Quantum Max Cut on a graph with 7 vertices and 13 edges

On 7 qubits, hᵢⱼ = (1 − SWAPᵢⱼ)/2 projects on a singlet. Bound the top eigenvalue λ of Σ hᵢⱼ over the 13 edges 1–2, 1–6, 2–3, 2–7, 3–4, 3–5, 3–7, 4–5, 4–6, 4–7, 5–6, 5–7, 6–7.

Bounds are rounded outwards (lower ones down, upper ones up). Percentages come from the printed bounds, and the share of λ that the matching achieves is rounded down.

Any state's score bounds λ from below. A maximum cut, {1,3,6,7} | {2,4,5}, misses 1–6, 3–7, 4–5, 6–7, and scores 9/2 as a product state. Singlets on the matching 2–7, 3–5, 4–6 leave 1/4 on the other edges, and score 3 + 10/4 = 5.5.

From above, a star of d edges has Σh ≤ (d+1)/2, so the positive parts of 2⟨h⟩ − 1 form a fractional matching. Its dual, yᵢ + yⱼ ≥ 1 with y = 1/2 on every vertex, gives λ ≤ (13 + 3.5)/2 = 8.25.

Squares of Hermitian operators are nonnegative, and expand by h² = h and {hᵢⱼ, hᵢₖ} = (hᵢⱼ + hᵢₖ − hⱼₖ)/2. Images are under (4 5).
  (3 − 2(h₁₂ + h₁₆))² = 9 − 6(h₁₂ + h₁₆) − 2h₂₆, weight 17
  (9 − 5(h₁₂ + h₂₇) − 3h₂₃)² = 81 − 45(h₁₂ + h₂₇) − 30h₂₃ − 7.5(h₁₃ + h₃₇) − 12.5h₁₇, weight 3
  (2 − (h₂₃ + h₃₄ + h₃₅ + h₃₇))² = 4 − 1.5(h₂₃ + h₃₄ + h₃₅ + h₃₇) − 0.5(h₂₄ + h₂₅ + h₂₇ + h₄₅ + h₄₇ + h₅₇), weight 90
  (6 − 3(h₃₄ + h₄₆ + h₄₇) − 4h₄₅)² = 36 − 12(h₃₄ + h₄₆ + h₄₇) − 14h₄₅ − 6(h₃₅ + h₅₆ + h₅₇) − 4.5(h₃₆ + h₃₇ + h₆₇), weight 5, 2 images
  (9 − 4(h₁₆ + h₄₆ + h₅₆ + h₆₇))² = 81 − 32(h₁₆ + h₄₆ + h₅₆ + h₆₇) − 8(h₁₄ + h₁₅ + h₁₇ + h₄₅ + h₄₇ + h₅₇), weight 4
  (8 − 3(h₂₇ + h₆₇) − 2h₃₇ − 4(h₄₇ + h₅₇))² = 64 − 19.5(h₂₇ + h₆₇) − 14h₃₇ − 24(h₄₇ + h₅₇) − 3(h₂₃ + h₃₆) − 6(h₂₄ + h₂₅ + h₄₆ + h₅₆) − 4.5h₂₆ − 4(h₃₄ + h₃₅) − 8h₄₅, weight 3
The weighted sum is ≥ 0, with constant 17×9 + 3×81 + 90×4 + 2×5×36 + 4×81 + 3×64 = 1632. Dropping non-edges, each coefficient of −h should reach 237:
  1–2: 17×6 + 3×45 = 237
  1–6: 17×6 + 4×32 = 230, short by 7
  2–3: 3×30 + 90×1.5 + 3×3 = 234, short by 3
  2–7: 3×45 + 90×0.5 + 3×19.5 = 238.5
  3–4, 3–5: 90×1.5 + 5×12 + 5×6 + 3×4 = 237
  3–7: 3×7.5 + 90×1.5 + 2×5×4.5 + 3×14 = 244.5
  4–5: 90×0.5 + 2×5×14 + 4×8 + 3×8 = 241
  4–6, 5–6: 5×12 + 5×6 + 4×32 + 3×6 = 236, short by 1 each
  4–7, 5–7: 90×0.5 + 5×12 + 5×6 + 4×8 + 3×24 = 239
  6–7: 2×5×4.5 + 4×32 + 3×19.5 = 231.5, short by 5.5
Since h ≤ 1, λ ≤ (1632 + 17.5)/237 < 6.9600.

Diagonalization certifies 6.29263 ≤ λ ≤ 6.29264. Measured from the lower end, the stars are 31% off and these squares 11%. At level k of a hierarchy, a semidefinite program finds the best sum of squares of degree-k polynomials in Paulis or swaps:
  Pauli level 1 (16 moments): λ ≤ 7.9697, 27% off
  swap level 1 (81 moments): λ ≤ 6.4928, 3.2% off
  Pauli level 2 (81 moments): λ ≤ 6.3973, 1.7% off
  swap level 2 (141 moments, 0.6 s): λ ≤ 6.29264, <0.001% off

Uncertified ⟨h⟩ at swap level 1 (in brackets, the top eigenstate), for one edge of each symmetry class: 0.67 (0.49) on 1–2, 0.67 (0.74) on 1–6, 0.49 (0.50) on 2–3, 0.68 (0.81) on 2–7, 0.64 (0.70) on 3–4, 0.16 (0.11) on 3–7, 0.20 (0.00) on 4–5, 0.49 (0.49) on 4–6, 0.48 (0.40) on 4–7, 0.40 (0.45) on 6–7. The relaxation puts 7.808 on the 21 pairs within {1…7}, where a total spin ≥ 1/2 allows (7 − 1)(7 + 3)/8 = 7.5. That constraint alone gives 6.3489, closing 72% of the gap.

Total spin 7/2 scores 0. For each lower total spin S, the top eigenvalue, and its bound from swap level 1 with ⟨hS²⟩ = S(S+1)⟨h⟩ imposed:
  S = 5/2, irrep [6,1], dimension 7 − 1 = 6: 3.089; bound 3.090
  S = 3/2, irrep [5,2], dimension 21 − 7 = 14: 5.086; bound 5.141
  S = 1/2, irrep [4,3], dimension 35 − 21 = 14: 6.293; bound 6.340
Only S = 1/2 has a bound reaching λ.

By the printed squares alone, the matching achieves 5.5/6.9600 ≥ 79.0% of λ.